Order of two Bloch levels at X in a tetragonal lattice with space group P4₁22

A particle in the infinite continuum has H = −∇² + V, with

V = −0.5 C₁ − C₂ − C₃
C₁ = cos x + cos y
C₂ = cos x cos y
C₃ = sin x sin z − sin y cos z

The coordinates are the phases bᵢ·r of the cell's reciprocal basis, so ∇² = ∂x² + ∂y² + 1.5∂z², with energies in units of ħ²b₁²/2m. Reciprocal vectors G = (h, j, l) have integer entries, and |G|² = h² + j² + 1.5l².

At Bloch vector k = (1/2, 0, 0), sector A is odd under (x, y, z) → (−x, −y, z + π) and (−x, y, −z). Sector B is even under (−x, −y, z + π) and (−x, y, −z). Bound their lowest levels, E_A and E_B, and Δ = E_B − E_A.

Bounds are rounded outwards (lower ones down, upper ones up). Percentages, and bounds on Δ for this V, come from the printed numbers.

Term by term V ≥ −(0.5×2 + 1×1 + 1×2) = −4, and subdividing the cell proves V ≥ v = −2.33.

Sector A has symmetrized waves of kinetic energy 0.25, 1.25, 1.75, …, of which 15 are needed.

function | kinetic energy t | mean square
f₁ = sin(x/2) | 0.25 | 1/2
f₂ = sin(x/2) cos y | 1.25 | 1/4
f₃ = cos(x/2) sin z | 1.75 | 1/4
f₄ = sin(3x/2) | 2.25 | 1/2
f₅ = sin(x/2) sin y cos z | 2.75 | 1/8
f₆ = sin(3x/2) cos y | 3.25 | 1/4
f₇ = cos(3x/2) sin z | 3.75 | 1/4
f₈ = sin(x/2) cos 2y | 4.25 | 1/4
f₉ = sin(3x/2) sin y cos z | 4.75 | 1/8
f₁₀ = sin(x/2) sin 2y cos z | 5.75 | 1/8
f₁₁ = sin(x/2) cos 2z | 6.25 | 1/4
f₁₂ = cos(x/2) sin y sin 2z | 7.25 | 1/8
f₁₃ = sin(3x/2) sin 2y cos z | 7.75 | 1/8
f₁₄ = cos(3x/2) sin y sin 2z | 9.25 | 1/8
f₁₅ = sin(x/2) cos 2y cos 2z | 10.25 | 1/8

C₁f₁ = −(1/2) f₁ + f₂ + (1/2) f₄
C₂f₁ = −(1/2) f₂ + (1/2) f₆
C₃f₁ = (1/2) f₃ − f₅ − (1/2) f₇
Vf₁ = 0.25 f₁ − 0.5 f₃ − 0.25 f₄ + f₅ − 0.5 f₆ + 0.5 f₇
C₁f₅ = −(1/2) f₅ + (1/2) f₉ + (1/2) f₁₀
C₂f₅ = −(1/4) f₁₀ + (1/4) f₁₃
C₃f₅ = −(1/4) f₁ + (1/4) f₈ − (1/4) f₁₁ + (1/4) f₁₂ − (1/4) f₁₄ + (1/4) f₁₅
Vf₅ = 0.25 f₁ + 0.25 f₅ − 0.25 f₈ − 0.25 f₉ + 0.25 f₁₁ − 0.25 f₁₂ − 0.25 f₁₃ + 0.25 f₁₄ − 0.25 f₁₅

So f₁ has energy θ = 0.25 + 0.25 = 0.5, and squared couplings (after normalization) w₃ = 0.5²/2 = 0.125, w₄ = 0.25² = 0.0625, w₅ = 1²/4 = 0.25, w₆ = 0.5²/2 = 0.125 and w₇ = 0.5²/2 = 0.125. Orthogonal to f₁ and f₅, H ≥ t + v ≥ 1.25 − 2.33 = −1.08. So E = −1.09 is a lower bound if the Schur complement of H − E on f₁ and f₅ is nonnegative. Each other function lowers that by at most the product of its couplings over t + v − E, which leaves 1/2 × [[a, b], [b, c]], with
a = 1.59 − 0.125/0.51 − 0.0625/1.01 − 0.125/2.01 − 0.125/2.51 ≥ 1.171
c = 1.0225 − 0.03125/3.01 − 0.015625/3.51 − 0.03125/5.01 − 0.015625/6.01 − 0.015625/6.51 − 0.015625/8.01 − 0.015625/9.01 ≥ 0.992
b = 0.25
As a > 0 and ac ≥ b², E_A ≥ −1.09. From above, f₁ + u f₅ has energy (0.5 + 0.5 u + 0.75 u²)/(1 + 0.25 u²), and u = −0.39 gives E_A ≤ 0.41.

Sector B starts at t = 0.25, 1.25, 1.75, …, of which twelve are needed.

function | t | mean square
g₁ = cos(x/2) | 0.25 | 1/2
g₂ = cos(x/2) cos y | 1.25 | 1/4
g₃ = sin(x/2) sin z | 1.75 | 1/4
g₄ = cos(3x/2) | 2.25 | 1/2
g₅ = sin(x/2) cos y sin z | 2.75 | 1/8
g₆ = cos(x/2) sin y cos z | 2.75 | 1/8
g₇ = cos(3x/2) cos y | 3.25 | 1/4
g₈ = sin(3x/2) sin z | 3.75 | 1/4
g₉ = cos(x/2) cos 2y | 4.25 | 1/4
g₁₀ = sin(3x/2) cos y sin z | 4.75 | 1/8
g₁₁ = cos(x/2) sin 2y cos z | 5.75 | 1/8
g₁₂ = cos(3x/2) cos 2y | 6.25 | 1/4

C₁g₁ = (1/2) g₁ + g₂ + (1/2) g₄
C₂g₁ = (1/2) g₂ + (1/2) g₇
C₃g₁ = (1/2) g₃ − g₆ + (1/2) g₈
Vg₁ = −0.25 g₁ − g₂ − 0.5 g₃ − 0.25 g₄ + g₆ − 0.5 g₇ − 0.5 g₈
C₁g₂ = (1/2) g₁ + (1/2) g₂ + (1/2) g₇ + (1/2) g₉
C₂g₂ = (1/4) g₁ + (1/4) g₄ + (1/4) g₉ + (1/4) g₁₂
C₃g₂ = (1/2) g₅ + (1/2) g₁₀ − (1/2) g₁₁
Vg₂ = −0.5 g₁ − 0.25 g₂ − 0.25 g₄ − 0.5 g₅ − 0.25 g₇ − 0.5 g₉ − 0.5 g₁₀ + 0.5 g₁₁ − 0.25 g₁₂

Here θ = 0.25 − 0.25 = 0, and w₂ = 1²/2 = 0.5, w₃ = 0.5²/2 = 0.125, w₄ = 0.25² = 0.0625, w₆ = 1²/4 = 0.25, w₇ = 0.5²/2 = 0.125 and w₈ = 0.5²/2 = 0.125. Keeping g₁ and g₂, with E = −1.05 below 1.75 − 2.33:
a = 1.05 − 0.125/0.47 − 0.0625/0.97 − 0.25/1.47 − 0.125/1.97 − 0.125/2.47 ≥ 0.435
c = 1.025 − 0.0625/0.97 − 0.0625/1.47 − 0.03125/1.97 − 0.125/2.97 − 0.0625/3.47 − 0.0625/4.47 − 0.03125/4.97 ≥ 0.821
|b| = |−0.5 − 0.0625/0.97 − 0.0625/1.97| ≤ 0.597
As a > 0 and ac ≥ b², E_B ≥ −1.05. From above, g₁ + u g₂ has energy (−u + 0.5 u²)/(1 + 0.5 u²), and u = 0.73 gives E_B ≤ −0.36.

So far −1.46 ≤ Δ ≤ 0.73, which leaves the order open. Now let P project on a sector's n functions of least kinetic energy, listed above or not. Ritz's upper bound ignores the rest. Schur's lower bound keeps the couplings to them, but lowers V to −2.33 among them. Aronszajn's lowers W = V + 2.33 ≥ 0 to WP(PWP)⁻¹PW, and also bounds the second level, which Temple's inequality needs.

sector | n | Ritz (upper) | Schur | Aronszajn | Temple | (upper − best lower)/splitting | time
A | 1 | 0.50 | −1.09 | −1.09 | no bound | 211% | 4 ms
A | 3 | 0.39 | −0.52 | −0.32 | no bound | 94% | 4 ms
A | 7 | 0.146 | 0.088 | 0.091 | −0.119 | 7.3% | 4 ms
A | 16 | 0.128 | 0.110 | 0.112 | 0.019 | 2.1% | 5 ms
A | 36 | 0.11563 | 0.11546 | 0.11547 | 0.11339 | 0.021% | 7 ms
A | 80 | 0.11549517 | 0.11549435 | 0.11549437 | 0.11547512 | 0.00011% | 15 ms
B | 1 | 0.00 | −1.53 | −1.27 | no bound | 168% | 4 ms
B | 3 | −0.40 | −0.92 | −0.80 | −2.39 | 53% | 3 ms
B | 7 | −0.573 | −0.688 | −0.670 | −0.788 | 13% | 4 ms
B | 16 | −0.6340 | −0.6411 | −0.6405 | −0.6612 | 0.86% | 4 ms
B | 36 | −0.63916 | −0.63939 | −0.63938 | −0.64064 | 0.029% | 6 ms
B | 80 | −0.63934511 | −0.63934596 | −0.63934594 | −0.63935538 | 0.00011% | 14 ms

Hence −0.75484111 ≤ Δ ≤ −0.75483948, and B is lower. Among all the levels at this k (uncertified), E_A is band 2 and E_B is band 1.

First-order perturbation theory gives Δ = −0.5. Second order gives 0.5 − 0.125/1.5 − 0.0625/2 − 0.25/2.5 − 0.125/3 − 0.125/3.5 ≈ 0.208 for A, which is provably too high, by about 12% of |Δ|. For B it gives 0 − 0.5/1 − 0.125/1.5 − 0.0625/2 − 0.25/2.5 − 0.125/3 − 0.125/3.5 ≈ −0.792, which is provably too low, by about 20% of |Δ|.

With λV in place of V, the two unrounded second-order sums predict Δ ≈ −0.5 λ − 0.5 λ².

λ | predicted | certified Δ
−1 | 0 | [0.165, 0.166]
0.25 | −0.156 | [−0.156, −0.155]
0.5 | −0.375 | [−0.356, −0.355]
1 | −1.00 | [−0.755, −0.754]
2 | −3.00 | [−1.05, −1.04]
4 | −10.0 | [−1.09, −1.08]